28 free fermions in a floor plan of seven rectangles

A B C ·
D E F G

The lettered columns are 2, 1, 2 and 2 wide, and the rows, from the top, 3 and 2 high. Spinless fermions fill the lowest 28 levels λₙ of the continuum −∇² in their union, which has hard walls. Bound each level and the total energy. Which particle numbers close a shell?

Bounds, including those on the gaps between levels, are rounded outwards (lower ones down, upper ones up). Gaps and percentages come from the printed bounds.

With area 29, the Li–Yau bound on the sum is 2π×28²/29 ≥ 169.8. Cutting the region into rectangles, and freeing each side that isn't entirely wall, lowers every level. A rectangle's levels are π² times the sum of (half-waves/length)² along x and y:

piece | size | hard on | levels/π²
ABCDEF | 5×5 | left, bottom, top | (1/10)² + (1/5)² = 1/20; (3/10)² + (1/5)² = 13/100; (1/10)² + (2/5)² = 17/100; (3/10)² + (2/5)² = 1/4; (1/2)² + (1/5)² = 29/100; (1/10)² + (3/5)² = 37/100; (1/2)² + (2/5)² = 41/100; (3/10)² + (3/5)² = 9/20; (7/10)² + (1/5)² = 53/100; (1/2)² + (3/5)² = 61/100; (1/10)² + (4/5)² = 13/20; (7/10)² + (2/5)² = 13/20; (3/10)² + (4/5)² = 73/100; (7/10)² + (3/5)² = 17/20; (9/10)² + (1/5)² = 17/20; (1/2)² + (4/5)² = 89/100; (9/10)² + (2/5)² = 97/100; (1/10)² + 1 = 101/100; (3/10)² + 1 = 109/100; (7/10)² + (4/5)² = 113/100; (9/10)² + (3/5)² = 117/100; (1/2)² + 1 = 5/4; (11/10)² + (1/5)² = 5/4; (11/10)² + (2/5)² = 137/100; (1/10)² + (6/5)² = 29/20; (9/10)² + (4/5)² = 29/20; too high: (7/10)² + 1 = 149/100
G | 2×2 | right, bottom, top | (1/4)² + (1/2)² = 5/16; (3/4)² + (1/2)² = 13/16; (1/4)² + 1 = 17/16; too high: (3/4)² + 1 = 25/16

Hard partitions raise every level:

piece | size | levels/π²
ABCDEF | 5×5 | (1/5)² + (1/5)² = 2/25; (1/5)² + (2/5)² = 1/5; (2/5)² + (1/5)² = 1/5; (2/5)² + (2/5)² = 8/25; (1/5)² + (3/5)² = 2/5; (3/5)² + (1/5)² = 2/5; (2/5)² + (3/5)² = 13/25; (3/5)² + (2/5)² = 13/25; (1/5)² + (4/5)² = 17/25; (4/5)² + (1/5)² = 17/25; (3/5)² + (3/5)² = 18/25; (2/5)² + (4/5)² = 4/5; (4/5)² + (2/5)² = 4/5; (3/5)² + (4/5)² = 1; (4/5)² + (3/5)² = 1; (1/5)² + 1 = 26/25; 1 + (1/5)² = 26/25; (2/5)² + 1 = 29/25; 1 + (2/5)² = 29/25; (4/5)² + (4/5)² = 32/25; (3/5)² + 1 = 34/25; 1 + (3/5)² = 34/25; (1/5)² + (6/5)² = 37/25; (6/5)² + (1/5)² = 37/25; (2/5)² + (6/5)² = 8/5; (6/5)² + (2/5)² = 8/5; too high: (4/5)² + 1 = 41/25
G | 2×2 | (1/2)² + (1/2)² = 1/2; (1/2)² + 1 = 5/4; 1 + (1/2)² = 5/4; too high: 1 + 1 = 2

Crouzeix–Raviart levels μₙ on triangles of diameter at most h give 1/λₙ ≤ 1/μₙ + (0.1893h)² (Liu). This proves λ₃₂ ≥ 16.7, which lets the Lehmann–Goerisch method turn 31 piecewise polynomial Ritz functions into lower bounds. Level by level, there are four lower bounds and two upper ones:

n | ≥ cut | ≥ enclosing 7×5 box | ≥ Liu | ≥ Lehmann | ≤ Ritz | ≤ partitioned
1 | 0.49 | 0.59 | 0.77 | 0.77351 | 0.77352 | 0.79
2 | 1.28 | 1.20 | 1.83 | 1.84128 | 1.84129 | 1.98
3 | 1.67 | 1.78 | 1.96 | 1.97326 | 1.97327 | 1.98
4 | 2.46 | 2.20 | 2.82 | 2.83749 | 2.83750 | 3.16
5 | 2.86 | 2.38 | 3.48 | 3.49706 | 3.49707 | 3.95
6 | 3.08 | 3.39 | 3.92 | 3.93993 | 3.93994 | 3.95
7 | 3.65 | 3.61 | 4.10 | 4.11966 | 4.11967 | 4.94
8 | 4.04 | 3.75 | 5.05 | 5.08378 | 5.08379 | 5.14
9 | 4.44 | 4.35 | 5.09 | 5.11827 | 5.11828 | 5.14
10 | 5.23 | 4.80 | 6.34 | 6.38645 | 6.38646 | 6.72
11 | 6.02 | 5.36 | 6.64 | 6.68547 | 6.68549 | 6.72
12 | 6.41 | 5.43 | 6.86 | 6.91883 | 6.91884 | 7.11
13 | 6.41 | 6.51 | 7.40 | 7.46257 | 7.46258 | 7.90
14 | 7.20 | 6.61 | 7.75 | 7.81390 | 7.81391 | 7.90
15 | 8.01 | 6.77 | 8.63 | 8.70616 | 8.70618 | 9.87
16 | 8.38 | 7.12 | 9.43 | 9.53820 | 9.53824 | 9.87
17 | 8.38 | 7.64 | 9.82 | 9.92817 | 9.92820 | 10.27
18 | 8.78 | 8.12 | 10.13 | 10.24154 | 10.24162 | 10.27
19 | 9.57 | 8.58 | 10.35 | 10.45729 | 10.45733 | 11.45
20 | 9.96 | 8.83 | 10.82 | 10.94351 | 10.94357 | 11.45
21 | 10.48 | 9.53 | 11.39 | 11.52518 | 11.52526 | 12.34
22 | 10.75 | 10.07 | 11.53 | 11.65777 | 11.65785 | 12.34
23 | 11.15 | 10.26 | 12.39 | 12.54774 | 12.54786 | 12.64
24 | 11.54 | 10.67 | 13.07 | 13.24755 | 13.24772 | 13.43
25 | 12.33 | 10.80 | 13.16 | 13.33682 | 13.33704 | 13.43
26 | 12.33 | 11.35 | 14.00 | 14.21214 | 14.21257 | 14.61
27 | 13.52 | 11.44 | 14.37 | 14.58385 | 14.58504 | 14.61
28 | 14.31 | 11.68 | 14.77 | 14.99778 | 14.99831 | 15.80

Below, bracketing sums the cut and partitioned columns, and the finer Liu row and the last row sum theirs. The other rows are separate runs. Rows with a polynomial degree use Lehmann–Goerisch and Ritz, on meshes that are plain or graded towards the re-entrant corners. Liu's totals are compared with the last upper bound.

method | size | total ≥ | total ≤ | gap/upper | time
bracketing | 2 and 2 pieces | 204 | 240 | 15% | –
Liu, h = 0.56 | 694 edges | 197.8 | – | 14% | 0.1 s
Liu, h = 0.14 | 11416 edges | 227.8 | – | 1.1% | 3.5 s
degree 2 | 215 functions | no bound, as Ritz value 31 is 17.65 | 238.4 | – | 30 ms
degree 3 | 502 functions | 227.3 | 231.0 | 1.6% | 0.1 s
degree 3, graded | 604 functions | 227.6 | 230.9 | 1.4% | 0.1 s
degree 5, graded | 2016 functions | 230.3751 | 230.3784 | 0.0014% | 0.4 s

With λ₂₉ ≥ 15.29058, the lower bounds' mean spacing is 0.518. The widest proved gaps follow nine particles (at least 1.26, or 2.4 spacings), one particle (at least 1.06, or 2.0 spacings) and seven particles (at least 0.964, or 1.9 spacings). Even the narrowest, after eight particles, is at least 0.034, so all 28 levels are simple.